Freezing one spin at a time: a lower bound for a 15-site piece of the square lattice in the Hubbard model

The sites, with one orbital each, lie on a square grid:

     1
 2   3   4
 5   6   7   8
         9  10  11  12
            13  14  15

The 19 nearest-neighbour bonds are 2–3–4, 5–6–7–8, 9–10–11–12, 13–14–15, 1–3, 2–5, 3–6, 4–7, 7–9, 8–10, 10–13, 11–14 and 12–15. The Hamiltonian is H = −t Σ hᵢⱼ + U Σ nᵢ↑nᵢ↓, where hᵢⱼ = Σσ (c†ᵢσ cⱼσ + h.c.) hops along a bond. Here t = 1 and U = 6, so energies are in units of t.

We bound E₀, the lowest energy of this finite lattice model with 14 electrons, from below using only 15×15 matrices.

Bounds are rounded outwards (lower ones down, upper ones up), unless marked “about”. Gaps and percentages come from the printed numbers.

The one-electron levels are ±2.786, ±2.468, ±1.781, ±1, ±0.843, ±0.513 and 0 (three times), so 14 free electrons leave an open shell, with two in the three orbitals at 0. Minimizing the one-body part and the interaction separately gives about −18.78. From above, the best determinant found, with Sᶻ = 1, gives −6.886 and a matrix-product state of bond dimension 200 gives E₀ ≤ −8.441, a correlation energy of 1.555.

Every multiplet has a state with seven electrons of each spin. Write H = H↑ + H↓, where H↑ has the up spins' one-body terms and half of the interaction. The down electrons don't move in H↑ (a Falicov–Kimball model), so its minimum is found by freezing them on seven sites, raising those by 3, and filling the lowest seven levels. H↓ has the same minimum. There are 6,435 patterns, in 4,719 symmetry classes, and all were bounded in interval arithmetic in 0.2 s. These are the lowest eight and the highest two. A bond is cut if just one of its ends holds a frozen electron.

frozen on | equivalent patterns | bonds cut | moving electrons there | energy ≥
{1, 2, 4, 6, 11, 13, 15} | 1 | 15 | 0.67 | −5.3768
{1, 2, 4, 6, 8, 9, 13} | 1 | 14 | 0.64 | −5.3558
{1, 4, 8, 9, 11, 13, 15} | 1 | 14 | 0.65 | −5.3356
{1, 2, 4, 6, 8, 9, 12} | 1 | 14 | 0.64 | −5.3061
{1, 2, 4, 6, 8, 9, 15} | 1 | 14 | 0.62 | −5.2655
{1, 5, 8, 9, 11, 13, 15} | 1 | 14 | 0.64 | −5.2490
{1, 2, 8, 9, 11, 13, 15} | 1 | 14 | 0.63 | −5.2408
{2, 6, 8, 9, 11, 13, 15} | 1 | 16 | 0.71 | −5.1644
{1, 3, 4, 6, 7, 8, 11} | 2 | 7 | 0.80 | −3.5511
{1, 2, 3, 5, 6, 8, 11} | 2 | 7 | 1.15 | −3.5217

With {1, 2, 4, 6, 11, 13, 15} frozen, the filled levels are −2.273, −1.398, −1.090, −0.303, −0.223, −0.090 and 0, and the next is 1.598. Before rounding, the filled levels add up to the table's first energy, so E₀ ≥ 2×(−5.3768) = −10.7536. That closes 78% of the distance from −18.78 to the upper bound and leaves 149% of the correlation energy.

Nothing yet makes the frozen and the moving electrons share one density, as the two spins do at Sᶻ = 0 in any multiplet. Adding Σ wᵢ(nᵢ↑ − nᵢ↓) to H↑ and subtracting it from H↓ leaves H unchanged, and keeps the halves mirror images. A moving electron now pays wᵢ and a frozen one −wᵢ. The table gives mean densities per spin and site for the pattern above, each rounded on its own, and tuned values of w, with w₁ = 0.

equivalent sites | frozen | moving | trial state | w
1 | 1 | 0.06 | 0.48 | 0
2 | 1 | 0.10 | 0.48 | 0.07
3 | 0 | 0.82 | 0.47 | 0.2
4 | 1 | 0.09 | 0.46 | 0.07
5 | 0 | 0.89 | 0.48 | 0.1
6 | 1 | 0.12 | 0.46 | 0.1
7 | 0 | 0.71 | 0.41 | 0.2
8, 9 | 0 | 0.73 | 0.45 | 0.05
10 | 0 | 0.70 | 0.44 | 0.2
11 | 1 | 0.12 | 0.48 | 0.1
12 | 0 | 0.89 | 0.49 | 0.09
13 | 1 | 0.09 | 0.48 | 0.06
14 | 0 | 0.86 | 0.48 | 0.12
15 | 1 | 0.10 | 0.48 | 0.08

lowest patterns now | bonds cut | filled levels' sum ≥ | Σw over the pattern | energy ≥
{3, 4, 5, 8, 10, 12, 14} | 15 | −4.1943 | 0.83 | −5.0243
{5, 7, 8, 9, 11, 13, 15} | 13 | −4.3810 | 0.64 | −5.0210
{3, 5, 8, 9, 11, 13, 15} | 17 | −4.3801 | 0.64 | −5.0201
{1, 2, 4, 6, 11, 13, 15} | 15 | −4.5380 | 0.48 | −5.0180
{3, 7, 8, 9, 11, 13, 15} | 15 | −4.2777 | 0.74 | −5.0177
{1, 2, 4, 6, 7, 10, 12} | 14 | −4.2871 | 0.73 | −5.0171

So E₀ ≥ 2×(−5.0243) = −10.0486, and the gap shrinks by 30%, to 103% of the correlation energy. For other U and electron numbers N the same steps give:

U | N | a lowest pattern at w = 0 | bonds cut | E₀ ≥ | with tuned w | E₀ ≤ (determinant)
−4 | 14 | {1, 3, 5, 7, 10, 12, 14} | 18 | −38.570 | −38.430 | −35.743
0.5 | 14 | {1, 2, 4, 6, 11, 13, 15} | 15 | −17.575 | −17.462 | −17.237
2 | 14 | {1, 2, 4, 6, 11, 13, 15} | 15 | −14.784 | −14.390 | −12.849
4 | 14 | {1, 2, 4, 6, 11, 13, 15} | 15 | −12.360 | −11.758 | −8.977
8 | 14 | {1, 2, 4, 6, 8, 9, 13} | 14 | −9.621 | −8.896 | −5.660
16 | 14 | {1, 2, 4, 6, 8, 9, 13} | 14 | −7.367 | −6.725 | −3.889
6 | 8 | {1, 4, 5, 8} | 7 | −14.259 | −13.451 | −10.725
6 | 10 | {1, 2, 4, 5, 8} | 7 | −14.352 | −13.261 | −10.184
6 | 12 | {1, 2, 4, 8, 9, 15} | 11 | −13.096 | −12.092 | −8.673
6 | 16 | {3, 5, 7, 8, 9, 10, 12, 14} | 15 | −4.754 | −4.049 | −0.890
6 | 18 | {3, 5, 6, 7, 10, 11, 12, 13, 14} | 11 | 4.904 | 5.908 | 9.327
6 | 20 | {3, 6, 7, 8, 10, 11, 12, 13, 14, 15} | 7 | 15.648 | 16.739 | 19.816